16 pairs in 24 levels of a rectangular box, with constant pairing

A grain has 24 twofold levels at ε₁, …, ε₂₄ = 0, 0.2, 1.6, 2.6, 4.6, 6.5, 7, 8.2, 8.3, 9, 9.3, 10, 12.2, 12.7, 13.4, 14.7, 14.8, 17.1, 17.3, 18.8, 19.2, 19.6, 19.7, 23. With b_i† creating a pair in level i and n_i = b_i†b_i = 0 or 1, H = Σ 2ε_i n_i − Σ G_ij b_i†b_j, where G_ij = 0.3 for all i and j. Bound the lowest energy E of 32 electrons that are all paired (735,471 states).

Bounds are rounded outwards (lower ones down, upper ones up). Gaps come from the printed numbers.

The best single filling of 16 levels gives E ≤ 240.6 − 4.8 = 235.8. Second-order perturbation theory lowers that by 0.3²/0.2 + 0.3²/2.8 + 0.3²/4.2 + 0.3²/4.8 + … (128 terms) ≈ 1.129, to 234.671, which the bounds below show to be over E. ⟨H⟩ is linear in the positive matrix P_ij = ⟨b_i†b_j⟩ of trace 16, and a single pair's energies are ≥ −0.82, 0.23, 2.81, 4.87, 8.80, …, so E ≥ 16·(−0.82) = −13.12. Yang's cap of 16·9/24 = 6 on P's eigenvalues gives E ≥ 6·(−0.82) + 6·0.23 + 4·2.81 ≥ 7.70.

Projected BCS gives E ≤ 234.111, a gain of 1.689 on the single filling, and gaps are shares of that. Minimizing ⟨H⟩ under more and more conditions that every state obeys (⪰ 0 marks a Gram matrix) gives lower bounds:
(1) P ⪰ 0, ⟨n_i⟩ ≤ 1 and Σ⟨n_i⟩ = 16 (300 moments, 0.1 s): E ≥ 148.537, gap 5067%. This optimum has |P(1,2)| = 1.00, above √((1 − ⟨n₁⟩)(1 − ⟨n₂⟩)) = √((1 − 1.00)(1 − 1.00)), which (2) forbids.
(2) Holes, ⟨b_i b_j†⟩ ⪰ 0 (300 moments, 0.1 s): E ≥ 233.630, gap 28%.
(3) Positive density matrices for all 276 sets of two levels (576 moments, 0.9 s): E ≥ 233.630, no gain to these digits.
(4) ⟨n_i n_j⟩ ⪰ 0 and Σ_j ⟨n_i n_j⟩ = 16⟨n_i⟩ (576 moments, 0.8 s): E ≥ 233.815, gap 18%. This optimum violates (5), with the eigenvalue −0.030 at k = 16.
(5) The 48 matrices ⟨m b_i†b_j + (1 − m) b_j b_i†⟩ ⪰ 0, with m = n_k or 1 − n_k and i, j ≠ k (576 moments, 2 s): E ≥ 233.820, gap 17%.
At (5), dropping (2) gives 233.779, (3) gives 233.631 and (4) gives 233.753.

Some of the moments at some of these optima (uncertified), beside the trial states':
optimum | (1) | (2) | (4) | projected BCS
⟨n₁⟩ | 1.00 | 1.00 | 1.00 | 1.00
⟨n₁₃⟩ | 1.00 | 0.95 | 0.96 | 0.96
⟨n₁₄⟩ | 1.00 | 0.93 | 0.95 | 0.95
⟨n₁₅⟩ | 0.66 | 0.88 | 0.92 | 0.92
⟨n₁₆⟩ | 0.34 | 0.53 | 0.58 | 0.61
⟨n₁₇⟩ | 0.33 | 0.47 | 0.48 | 0.46
⟨n₁₈⟩ | 0.15 | 0.11 | 0.05 | 0.05
⟨n₁₉⟩ | 0.14 | 0.09 | 0.05 | 0.05
⟨n₂₀⟩ | 0.10 | 0.04 | 0.02 | 0.02
⟨n₂₄⟩ | 0.04 | 0.01 | 0.01 | 0.01
P(16,1) | 0.58 | 0.03 | 0.02 | 0.03
P(16,15) | 0.47 | 0.22 | 0.15 | 0.17
P(16,17) | 0.33 | 0.50 | 0.45 | 0.37
P(16,18) | 0.22 | 0.22 | 0.12 | 0.15
P(16,24) | 0.12 | 0.06 | 0.04 | 0.05
P's top eigenvalue | 16.00 | 1.97 | 1.66 | 1.64

In all, E is 233.820 to 234.111, with the lower bound from step (5), whose own certificate isn't printed. Other sectors are bounded by separate runs of step (5) and of the trial states. A single electron added to level 17 blocks it and brings ε = 14.8, for an energy of 249.683 to 249.740, while 16 pairs have 233.820 to 234.111 and 17 have 263.900 to 264.004. The first minus the mean of the other two, an odd–even difference, is 0.625 to 0.880, so an unpaired electron in this level costs energy.